The mixture A₅B₂C in a three-dimensional trap, with Coulomb forces

Five bosons A of mass 1, two bosons B of mass 3 and one particle C of mass 6 move in ℝ³, each with p²/2m + ½mx² (ħ = ω = 1). A pair at distance r has V = 0.4/r for AA, V = 0.2/r for AB, V = 0.2/r for AC, V = 0.1/r for BB and V = 0.1/r for BC. E is the ground-state energy.

Bounds, including those on the pairs' levels, are rounded outwards (lower ones down, upper ones up). The gap and percentages come from the printed numbers.

The total mass is 5 + 6 + 6 = 17. Post's identity makes H − 3/2 a sum of pair terms ½wp² + ½kr² + V, with k = mm′/17 and w = (m + m′)²/(17mm′). Bazley's projection certifies their levels.
pair | number | k | w | √(wk) | first order | level ≥
AA | 10 | 1/17 | 4/17 | 0.11765 | 0.1765 + 0.3192 | 0.4262
AB | 10 | 3/17 | 16/51 | 0.23529 | 0.3529 + 0.1954 | 0.5311
AC | 5 | 6/17 | 49/102 | 0.41176 | 0.6176 + 0.2089 | 0.8147
BB | 1 | 9/17 | 4/17 | 0.3529 | 0.5294 + 0.1382 | 0.6614
BC | 2 | 18/17 | 9/34 | 0.5294 | 0.7941 + 0.1596 | 0.9481
So E ≥ 1.5 + 10 × 0.4262 + 10 × 0.5311 + 5 × 0.8147 + 0.6614 + 2 × 0.9481 = 17.7041.

The internal kinetic energy of A₅ and B₂ can be reshared, since any normalized mix of pᵢ − P/N, pⱼ − P′/N′ and two species' relative momentum is conjugate to r, with P and P′ their total momenta. A share s from N bosons of total mass M gives like pairs w = 4s/M, and n unlike pairs √w = Σ√(s(N − 1)²/Mn) + √((M + M′)²/17MM′n). A gives 0.2 (was 5/17) to AA, 0.37 (was 6/17) to AB and 0.43 (was 6/17) to AC; B gives 0.25 (was 5/17) to AB, 0.37 (was 6/17) to BB and 0.38 (was 6/17) to BC (1.0 s to optimize).
pair | w, rounded down | √(wk) | first order | level ≥
AA | 0.2 × 4/5 ≥ 0.16000 | 0.09701 | 0.1455 + 0.3515 | 0.4057
AB | [√(0.37 × 8/25) + √(0.25 × 1/60) + √(121/5100)]² ≥ 0.31660 | 0.2364 | 0.3546 + 0.1950 | 0.5324
AC | [√(0.43 × 16/25) + √(121/2550)]² ≥ 0.55119 | 0.44106 | 0.6616 + 0.2019 | 0.8530
BB | 0.37 × 2/3 ≥ 0.24666 | 0.361365 | 0.5420 + 0.1366 | 0.6727
BC | [√(0.38 × 1/12) + √(2/17)]² ≥ 0.27138 | 0.53604 | 0.8041 + 0.1586 | 0.9572
Now E ≥ 1.5 + 10 × 0.4057 + 10 × 0.5324 + 5 × 0.8530 + 0.6727 + 2 × 0.9572 = 17.7331.

From above take exp(−½Σar²), with a = 0.02 for AA, 0.14 for AB, 0.31 for AC, 0.47 for BB and 0.97 for BC. A pair has ⟨r²⟩ = (3/2)R and ⟨1/r⟩ = 2/√(πR), where R is its resistance in a network of conductances a. Modes within A have stiffness 5 × 0.02 + 2 × 0.14 + 1 × 0.31 = 0.69 and within B have stiffness 5 × 0.14 + 2 × 0.47 + 1 × 0.97 = 2.61. Energies are rounded up.
pair | R | (3/4)a(1/m + 1/m′) | (3/4)kR | ⟨V⟩ | all such pairs
AA | 2/0.69 ≈ 2.8986 | 0.0300 | 0.1279 | 0.2652 | 4.2310
AB | (4/5)/0.69 + (1/2)/2.61 + 1/2.262 ≈ 1.793 | 0.1400 | 0.2374 | 0.1686 | 5.4600
AC | (4/5)/0.69 + 1/2.363 ≈ 1.5826 | 0.2713 | 0.4190 | 0.1794 | 4.3485
BB | 2/2.61 ≈ 0.7663 | 0.2350 | 0.3043 | 0.1290 | 0.6683
BC | (1/2)/2.61 + 1/2.676 ≈ 0.5653 | 0.3638 | 0.4490 | 0.1501 | 1.9258
With the centre of mass, E ≤ 18.1336.

So 17.7331 ≤ E ≤ 18.1336. The gap 0.4005 is 7.1% of the trial state's Σ|⟨V⟩| = 5.66, and resharing closed 7% of Post's. Gaussians of the unrounded widths overshoot the reshared levels by totals of 0.2880 for AA, 0.0602 for AB, 0.0331 for AC, 0.0020 for BB and 0.0039 for BC, leaving 0.0133 for the trial state's extra kinetic energy and rounding.

Scaling every V gives:
V for AB | A's share to AB | Post | reshared | upper
0.04/r | 0.37 | 13.278 | 13.287 | 13.307
0.8/r | 0.35 | 30.176 | 30.185 | 32.828